Temple's bound for LiH₄⁶⁺ as a trigonal umbrella

Nucleus 1 (charge 1) is at (0,0,0); nuclei 2–4 (charge 1) are at height z = −0.72, 0.72 from the z axis, at azimuths 0°, 120° and 240°; nucleus 5 (charge 3) is at (0,0,0.96). They are held fixed. An electron in ℝ³, at distances r₁, …, r₅ from them, has H = −½Δ − 1/r₁ − 1/r₂ − 1/r₃ − 1/r₄ − 3/r₅ in atomic units. We enclose its ground energy E from a trial function's mean ⟨H⟩ and variance σ².

Bounds are rounded outwards (lower ones down, upper ones up), and gaps come from the printed numbers. Each basis's ⟨H⟩ and Eckart's numerator are rounded up, and ρ and Eckart's denominator down.

The point group C₃v makes the sites within {2–4} equivalent. The distances, which the sums use unrounded, are
site | to 1 | to 2 | to 3 | to 4 | to 5 | others' charge/distance, summed | ⟨H⟩ in its 1s orbital
1 | 0 | 1.02 | 1.02 | 1.02 | 0.96 | 6.07 | −4.90
2 | 1.02 | 0 | 1.25 | 1.25 | 1.83 | 4.23 | −4.05
5 | 0.96 | 1.83 | 1.83 | 1.83 | 0 | 2.68 | −7.17

The ground state has no node, so the group leaves it unchanged, and all trial functions below are invariant too. If ρ is at most the next level of that symmetry, then ⟨(H−E)(H−ρ)⟩ ≥ 0, so E ≥ ⟨H⟩ − σ²/(ρ − ⟨H⟩) once ⟨H⟩ < ρ. Birman–Schwinger with N Sturmian shells on each of the 5 sites and a bounded tail certifies these floors under the first three such levels:
N | lowest | second | third | time
2 | −9.49 | −5.90 | −4.57 | 20 ms
4 | −7.80 | −5.38 | −3.45 | 10 ms
6 | −7.48 | −5.30 | −3.31 | 20 ms
8 | −7.39 | −5.27 | −3.29 | 60 ms
12 | −7.34 | −5.26 | −3.27 | 0.4 s
16 | −7.318 | −5.247 | −3.263 | 3.6 s
So take ρ = −5.25.

As a first trial function u, add up
e^(−0.8r₁²) + 2e^(−4r₁²);
e^(−0.8r₅²) + 10e^(−4r₅²) + 8e^(−25r₅²).
With T = −½Δ and V = T − H, normalized u has ⟨T⟩ = 4.60, ⟨V⟩ = 11.79, ‖Tu‖² = 78.1, 2⟨Tu,Vu⟩ = 216.4 and ⟨V²⟩ = 210.7. So ⟨H⟩ is in [−7.20, −7.19] and σ² = ‖Hu‖² − ⟨H⟩² ≈ 78.1 − 216.4 + 210.7 − 51.7, from unrounded integrals, is at most 20.7, which gives E ≥ −7.20 − 20.7/1.94 ≥ −17.9.

Now give each site Gaussians with exponents 0.2×2.5ʲ, j = 0–31 for s, 1–10 for p, 1–6 for d and 2–4 for f, and keep their combinations of that symmetry; the interval integrals take 4.5 s. Temple uses the Ritz vector, and Lehmann's bound is Temple's maximized over the basis, which grows in j or in angular momentum, whichever gives the smaller σ². The split is the percentage of σ² within 0.04 of a site, from 0.04 to 0.4, and beyond 0.4 (uncertified).
basis | size | ⟨H⟩ | σ² ≤ | split | Temple | Lehmann | its gap/(−E)
s, j≤3 | 12 | −6.899 | 17.8 | 38/53/9 | −17.70 | −10.38 | 48%
s, j≤6 | 21 | −7.269 | 14.2 | 86/13/1 | −14.31 | −8.80 | 21%
s, j≤10 | 33 | −7.282 | 3.02 | 93/3/4 | −8.77 | −7.91 | 8.6%
s, j≤15 | 48 | −7.282 | 0.495 | 59/16/25 | −7.53 | −7.50 | 3.0%
s, j≤20 | 63 | −7.282 | 0.238 | 15/34/51 | −7.40 | −7.39 | 1.5%
sp, j≤20 | 103 | −7.3024 | 0.0417 | 73/10/17 | −7.323 | −7.322 | 0.27%
sp, j≤25 | 118 | −7.30242 | 0.0149 | 24/27/49 | −7.3097 | −7.3082 | 0.079%
spd, j≤25 | 148 | −7.30284 | 0.00381 | 79/7/14 | −7.3047 | −7.3046 | 0.024%
spd, j≤31 | 166 | −7.302845 | 0.000996 | 21/27/52 | −7.30334 | −7.30328 | 0.0060%
spdf, j≤31 | 190 | −7.302859 | 0.000414 | 50/16/34 | −7.30307 | −7.30305 | 0.0026%
In the last row Temple's bound is 0.000414/2.05 ≈ 0.00020 under ⟨H⟩, and beats the Sturmian floor −7.318.

Raising the top exponent from 1907 to 186265 divides σ² by 6.1 and lifts Temple's bound by 1.2, while the unrounded ⟨H⟩ moves by 6×10⁻⁵. A missing cusp costs variance in proportion to (charge × ψ)² at the site. The best ψ has |ψ| = 0.48 at {1}, |ψ| = 0.070 at {2–4} and |ψ| = 2.8 at {5}, which, counting every site, predicts shares of <1%, <1% and 100%; within 0.04 of the sites, the row s, j≤10 has <1%, <1% and 100%. In the row s, j≤6, Lehmann's vector cuts Temple's error, measured from −7.302859, 4.7-fold although only 27% of it is the wanted state; 73% is the last row's second Ritz state, at −5.24.

Leaving out some of the 190 functions moves the two unrounded bounds as follows:
left out | ⟨H⟩ rises by | Lehmann falls by
j>10 | 5.5×10⁻⁵ | 0.23
exponents up to 0.5 | 0.00023 | 0.00081
p | 0.0033 | 0.027
d | 0.00028 | 0.0027
f | 1.5×10⁻⁵ | 0.00024
those on {1} | 0.0043 | 0.0067
those on {2–4} | 0.00045 | 0.00040
those on {5} | 0.59 | 0.22

With ρ = −5.9 from N = 2, Temple's last gap would be 0.00030 in place of 0.00020. Lehmann's method with two levels under ρ = −3.27 gives E ≥ −7.30296. Its floor for the second level of this symmetry, with the second Ritz value, puts that level in [−5.241574, −5.241523], which is [2.06128, 2.06144] above E. By Eckart's inequality, at most (⟨H⟩ − E)/(ρ − E) ≤ 0.00011/2.05 ≤ 5.4×10⁻⁵ of the last Ritz vector's squared norm lies outside the true state. Altogether −7.30296 ≤ E ≤ −7.302859.